Contact wells on a line

(a) A particle on the line has H = −d²/dx² − Σgᵢδ(x − xᵢ) (ħ²/2m = 1), with g = (−3, −1, 1/2, 2, 2) at the points 0, 1, 2, 4, 6. Enclose the lowest energy E₀.
(b) As in (a), with g = (−3, −1, 2, 2, 2).
(c) As in (a), with g = (−3, −1, 3, 2, 2).

Bounds are rounded outwards (lower ones down, upper ones up). Gaps and percentages come from the rounded numbers as printed.

(a) At fixed values v on the wells, the least ∫(ψ′² + κ²ψ²) is κv·Mv. A stretch of length L adds coth κL to M's diagonal at both ends and −1/sinh κL between them, and a half-line adds 1. So E₀ ≥ −κ² exactly when κM − diag g ≥ 0, and as no off-diagonal entry is positive it is enough that κ(Mv)ᵢ ≥ gᵢvᵢ for one positive v. Rational e^κ makes M rational.

κ = ln(10/3) gives (coth, 1/sinh) = (109/91, 60/91) for L = 1 and (10081/9919, 1800/9919) for L = 2. With v = (1, 1, 1, 1, 1),
  (20/13) ln(10/3) ≥ −3, as (Mv)₁ = 200/91 − 60/91 = 20/13
  (14/13) ln(10/3) ≥ −1, as (Mv)₂ = −60/91 + 218/91 − 60/91 = 14/13
  (1946/1417) ln(10/3) ≥ 1/2, as (Mv)₃ = −60/91 + 21962/9919 − 1800/9919 = 1946/1417
  (182/109) ln(10/3) ≥ 2, as (Mv)₄ = −1800/9919 + 20162/9919 − 1800/9919 = 182/109
  (200/109) ln(10/3) ≥ 2, as (Mv)₅ = −1800/9919 + 20000/9919 = 200/109
so E₀ ≥ −ln²(10/3) > −1.450.

κ = ln 3 gives (coth, 1/sinh) = (5/4, 3/4) for L = 1 and (41/40, 9/40) for L = 2. Then v = (0, 0, 0, 1, 1) has Mv = (0, 0, −9/40, 73/40, 9/5), and κv·Mv = (73/40 + 9/5) ln 3 < 2 + 2 = Σgv². So E₀ ≤ −ln²3 < −1.206.

So −1.450 ≤ E₀ ≤ −1.206, a gap of 20% of |E₀|. Numerically (uncertified) E₀ ≈ −1.2326. On the same scale the lower bound misses it by 18%, and the upper by 2.2%.

(b) κ = ln 4 gives (coth, 1/sinh) = (17/15, 8/15) for L = 1 and (257/255, 32/255) for L = 2. With v = (1, 1, 1, 1, 1),
  (8/5) ln 4 ≥ −3, as (Mv)₁ = 32/15 − 8/15 = 8/5
  (6/5) ln 4 ≥ −1, as (Mv)₂ = −8/15 + 34/15 − 8/15 = 6/5
  (126/85) ln 4 ≥ 2, as (Mv)₃ = −8/15 + 182/85 − 32/255 = 126/85
  (30/17) ln 4 ≥ 2, as (Mv)₄ = −32/255 + 514/255 − 32/255 = 30/17
  (32/17) ln 4 ≥ 2, as (Mv)₅ = −32/255 + 512/255 = 32/17
so E₀ ≥ −ln²4 > −1.922.

κ = ln(10/3) gives (coth, 1/sinh) = (109/91, 60/91) for L = 1 and (10081/9919, 1800/9919) for L = 2. With v = (1, 1, 2, 2, 2),
  (20/13) ln(10/3) ≥ −3, as (Mv)₁ = 200/91 − 60/91 = 20/13
  (38/91) ln(10/3) ≥ −1, as (Mv)₂ = −60/91 + 218/91 − 120/91 = 38/91
  (33784/9919) ln(10/3) ≥ 4, as (Mv)₃ = −60/91 + 43924/9919 − 3600/9919 = 33784/9919
  (364/109) ln(10/3) ≥ 4, as (Mv)₄ = −3600/9919 + 40324/9919 − 3600/9919 = 364/109
  (400/109) ln(10/3) ≥ 4, as (Mv)₅ = −3600/9919 + 40000/9919 = 400/109
so E₀ ≥ −ln²(10/3) > −1.450.

κ = ln 3 gives (coth, 1/sinh) = (5/4, 3/4) for L = 1 and (41/40, 9/40) for L = 2. Then v = (0, 0, 1, 1, 1) has Mv = (0, −3/4, 41/20, 8/5, 9/5), and κv·Mv = (41/20 + 8/5 + 9/5) ln 3 < 2 + 2 + 2 = Σgv². So E₀ ≤ −ln²3 < −1.206.

So −1.450 ≤ E₀ ≤ −1.206, a gap of 19% of |E₀|. Numerically (uncertified) E₀ ≈ −1.2990. On the same scale the lower bounds −1.922 and −1.450 miss it by 48% and 12%, and the upper by 7.2%.

(c) κ = ln 7 gives (coth, 1/sinh) = (25/24, 7/24) for L = 1 and (1201/1200, 49/1200) for L = 2. With v = (1, 1, 1, 1, 1),
  (7/4) ln 7 ≥ −3, as (Mv)₁ = 49/24 − 7/24 = 7/4
  (3/2) ln 7 ≥ −1, as (Mv)₂ = −7/24 + 25/12 − 7/24 = 3/2
  (171/100) ln 7 ≥ 3, as (Mv)₃ = −7/24 + 817/400 − 49/1200 = 171/100
  (48/25) ln 7 ≥ 2, as (Mv)₄ = −49/1200 + 1201/600 − 49/1200 = 48/25
  (49/25) ln 7 ≥ 2, as (Mv)₅ = −49/1200 + 2401/1200 = 49/25
so E₀ ≥ −ln²7 > −3.787.

κ = ln(9/2) gives (coth, 1/sinh) = (85/77, 36/77) for L = 1 and (6577/6545, 648/6545) for L = 2. With v = (1, 2, 11, 2, 1),
  (90/77) ln(9/2) ≥ −3, as (Mv)₁ = 162/77 − 72/77 = 90/77
  −(92/77) ln(9/2) ≥ −2, as (Mv)₂ = −36/77 + 340/77 − 36/7 = −92/77
  (144406/6545) ln(9/2) ≥ 33, as (Mv)₃ = −72/77 + 13802/595 − 1296/6545 = 144406/6545
  (18532/6545) ln(9/2) ≥ 4, as (Mv)₄ = −648/595 + 26308/6545 − 648/6545 = 18532/6545
  (11826/6545) ln(9/2) ≥ 2, as (Mv)₅ = −1296/6545 + 13122/6545 = 11826/6545
so E₀ ≥ −ln²(9/2) > −2.263.

κ = ln 4 gives (coth, 1/sinh) = (17/15, 8/15) for L = 1 and (257/255, 32/255) for L = 2. Then v = (0, 0, 1, 0, 0) has Mv = (0, −8/15, 182/85, −32/255, 0), and κv·Mv = (182/85) ln 4 < 3 = Σgv². So E₀ ≤ −ln²4 < −1.921.

So −2.263 ≤ E₀ ≤ −1.921, a gap of 15% of |E₀|. Numerically (uncertified) E₀ ≈ −2.2130. On the same scale the lower bounds −3.787 and −2.263 miss it by 71% and 2.3%, and the upper by 13%.